Closed walks for free fermions on a tree of nine sites

Each site has one fermion mode, and the number of particles is free. Enclose the lowest eigenvalue E₀ of
  (a) H = (−2c₁†c₂ − 2c₂†c₃ − 2c₃†c₄ − c₄†c₅ − c₄†c₆ − 2c₄†c₇ − 2c₇†c₈ − 2c₈†c₉ + h.c.) + 2c₁†c₁ + 2c₉†c₉
  (b) H = (−c₁†c₂ − 2c₂†c₃ − c₃†c₄ − 2c₄†c₅ − 2c₄†c₆ − c₄†c₇ − 2c₇†c₈ − c₈†c₉ + h.c.) − c₁†c₁ + c₂†c₂ + c₃†c₃ + c₄†c₄ − c₅†c₅ − c₆†c₆ + c₇†c₇ + c₈†c₈ − c₉†c₉
  (c) H = (−3c₁†c₂ − 3c₂†c₃ − 3c₃†c₄ − 2c₄†c₅ − 2c₄†c₆ − 3c₄†c₇ − 3c₇†c₈ − 3c₈†c₉ + h.c.)

Bounds, including intermediate ones, are rounded outwards (lower ones down, upper ones up). Percentages come from the rounded numbers as printed.

(a) Let T be the one-particle matrix. Filling its negative levels gives E₀ = (tr T − S)/2, with S = tr |T|. S is bounded through the traces of powers of T, which are sums over closed walks. Here tr T = 4. Applied to each site's unit vector, T, T² and T³ give
  site 1 (and 9, in another order): (2, −2, 0, 0, 0, 0, 0, 0, 0), (8, −4, 4, 0, 0, 0, 0, 0, 0), (24, −24, 8, −8, 0, 0, 0, 0, 0)
  site 2 (and 8): (−2, 0, −2, 0, 0, 0, 0, 0, 0), (−4, 8, 0, 4, 0, 0, 0, 0, 0), (−24, 8, −24, 0, −4, −4, −8, 0, 0)
  site 3 (and 7): (0, −2, 0, −2, 0, 0, 0, 0, 0), (4, 0, 8, 0, 2, 2, 4, 0, 0), (8, −24, 0, −28, 0, 0, 0, −8, 0)
  site 4: (0, 0, −2, 0, −1, −1, −2, 0, 0), (0, 4, 0, 10, 0, 0, 0, 4, 0), (−8, 0, −28, 0, −10, −10, −28, 0, −8)
  site 5 (and 6): (0, 0, 0, −1, 0, 0, 0, 0, 0), (0, 0, 2, 0, 1, 1, 2, 0, 0), (0, −4, 0, −10, 0, 0, 0, −4, 0)
Their squared norms add up to tr T² = 2·8 + 2·8 + 2·8 + 10 + 2 = 60, tr T⁴ = 2·96 + 2·96 + 2·104 + 132 + 2·10 = 744 and tr T⁶ = 2·1280 + 2·1312 + 2·1488 + 1896 + 2·132 = 10320. By Hölder's inequality, √((tr T²)³/tr T⁴) ≤ S ≤ √(n tr T²) for n sites. That is √(60³/744) ≤ S ≤ √(9·60), or 17.0388 ≤ S ≤ 23.2380.

By the rows' sums of absolute values, every level has a size x between 0 and 6. Sum over the levels a polynomial that is nonnegative there, and whose only odd power is x:
  (2x − 5)²(6 − x)(x + 11) = −4x⁴ + 339x² − 1445x + 1650, so S ≤ (−4·744 + 339·60 + 1650·9)/1445 ≤ 22.2935
  (x² − 5x + 5)²(x² + 10x + 30) = x⁶ − 35x⁴ + 575x² − 1250x + 750, so S ≤ (10320 − 35·744 + 575·60 + 750·9)/1250 = 20.424
Finally, E₀ = (4 − S)/2.

Hence −8.212 ≤ E₀ ≤ −6.5194, a gap of 20% of the upper bound's depth below the spectrum's mean (at 2). Numerically (uncertified) E₀ ≈ −7.5751, so the upper bound has 62% of the slack.

(b) Here tr T = 1. Applied to each site's unit vector, T, T² and T³ give
  site 1 (and 9): (−1, −1, 0, 0, 0, 0, 0, 0, 0), (2, 0, 2, 0, 0, 0, 0, 0, 0), (−2, −6, 2, −2, 0, 0, 0, 0, 0)
  site 2 (and 8): (−1, 1, −2, 0, 0, 0, 0, 0, 0), (0, 6, −4, 2, 0, 0, 0, 0, 0), (−6, 14, −18, 6, −4, −4, −2, 0, 0)
  site 3 (and 7): (0, −2, 1, −1, 0, 0, 0, 0, 0), (2, −4, 6, −2, 2, 2, 1, 0, 0), (2, −18, 16, −17, 2, 2, 3, −2, 0)
  site 4: (0, 0, −1, 1, −2, −2, −1, 0, 0), (0, 2, −2, 11, 0, 0, −2, 2, 0), (−2, 6, −17, 15, −22, −22, −17, 6, −2)
  site 5 (and 6): (0, 0, 0, −2, −1, 0, 0, 0, 0), (0, 0, 2, 0, 5, 4, 2, 0, 0), (0, −4, 2, −22, −5, −4, 2, −4, 0)
So tr T² = 2·2 + 2·6 + 2·6 + 11 + 2·5 = 49, tr T⁴ = 2·8 + 2·56 + 2·69 + 137 + 2·49 = 501 and tr T⁶ = 2·48 + 2·628 + 2·894 + 1851 + 2·565 = 6121. By Hölder's inequality, √(49³/501) ≤ S ≤ √(9·49), or 15.3241 ≤ S ≤ 21.

Now x ≤ 7:
  (x − 2)²(7 − x)(x + 11) = −x⁴ + 89x² − 324x + 308, so S ≤ (−501 + 89·49 + 308·9)/324 = 1658/81 ≤ 20.4692
  (x² − 5x + 5)²(x² + 10x + 30) = x⁶ − 35x⁴ + 575x² − 1250x + 750, so S ≤ (6121 − 35·501 + 575·49 + 750·9)/1250 = 18.8088
  x(x − 3)²(7 − x)(13x² + 169x + 600) = −13x⁶ + 934x⁴ − 19953x² + 37800x, so S ≥ (13·6121 − 934·501 + 19953·49)/37800 ≥ 15.5908
Finally, E₀ = (1 − S)/2.

Hence −8.9044 ≤ E₀ ≤ −7.2954, a gap of 21% of the upper bound's depth below the spectrum's mean (at 1/2). Numerically E₀ ≈ −8.4908, so the upper bound has 74% of the slack.

(c) Here tr T = 0. Applied to each site's unit vector, T, T² and T³ give
  site 1 (and 9): (0, −3, 0, 0, 0, 0, 0, 0, 0), (9, 0, 9, 0, 0, 0, 0, 0, 0), (0, −54, 0, −27, 0, 0, 0, 0, 0)
  site 2 (and 8): (−3, 0, −3, 0, 0, 0, 0, 0, 0), (0, 18, 0, 9, 0, 0, 0, 0, 0), (−54, 0, −81, 0, −18, −18, −27, 0, 0)
  site 3 (and 7): (0, −3, 0, −3, 0, 0, 0, 0, 0), (9, 0, 18, 0, 6, 6, 9, 0, 0), (0, −81, 0, −105, 0, 0, 0, −27, 0)
  site 4: (0, 0, −3, 0, −2, −2, −3, 0, 0), (0, 9, 0, 26, 0, 0, 0, 9, 0), (−27, 0, −105, 0, −52, −52, −105, 0, −27)
  site 5 (and 6): (0, 0, 0, −2, 0, 0, 0, 0, 0), (0, 0, 6, 0, 4, 4, 6, 0, 0), (0, −18, 0, −52, 0, 0, 0, −18, 0)
So tr T² = 2·9 + 2·18 + 2·18 + 26 + 2·4 = 124, tr T⁴ = 2·162 + 2·405 + 2·558 + 838 + 2·104 = 3296 and tr T⁶ = 2·3645 + 2·10854 + 2·18315 + 28916 + 2·3352 = 101248. By Hölder's inequality, √(124³/3296) ≤ S ≤ √(9·124), or 24.0513 ≤ S ≤ 33.4066.

Now x ≤ 10:
  (2x − 7)²(10 − x)(x + 17) = −4x⁴ + 827x² − 5103x + 8330, so S ≤ (−4·3296 + 827·124 + 8330·9)/5103 ≤ 32.2035
  (x² − 8x + 12)²(x² + 16x + 76) = x⁶ − 92x⁴ + 3760x² − 12288x + 10944, so S ≤ (101248 − 92·3296 + 3760·124 + 10944·9)/12288 = 1417/48 ≤ 29.5209
  x(x − 5)²(10 − x)(2x² + 40x + 225) = −2x⁶ + 325x⁴ − 18125x² + 56250x, so S ≥ (2·101248 − 325·3296 + 18125·124)/56250 ≥ 24.5119
Finally, E₀ = −S/2.

Hence −14.7605 ≤ E₀ ≤ −12.2559, a gap of 20% of the upper bound's depth below the spectrum's mean (at 0). Numerically E₀ ≈ −13.1300, so the lower bound has 65% of the slack.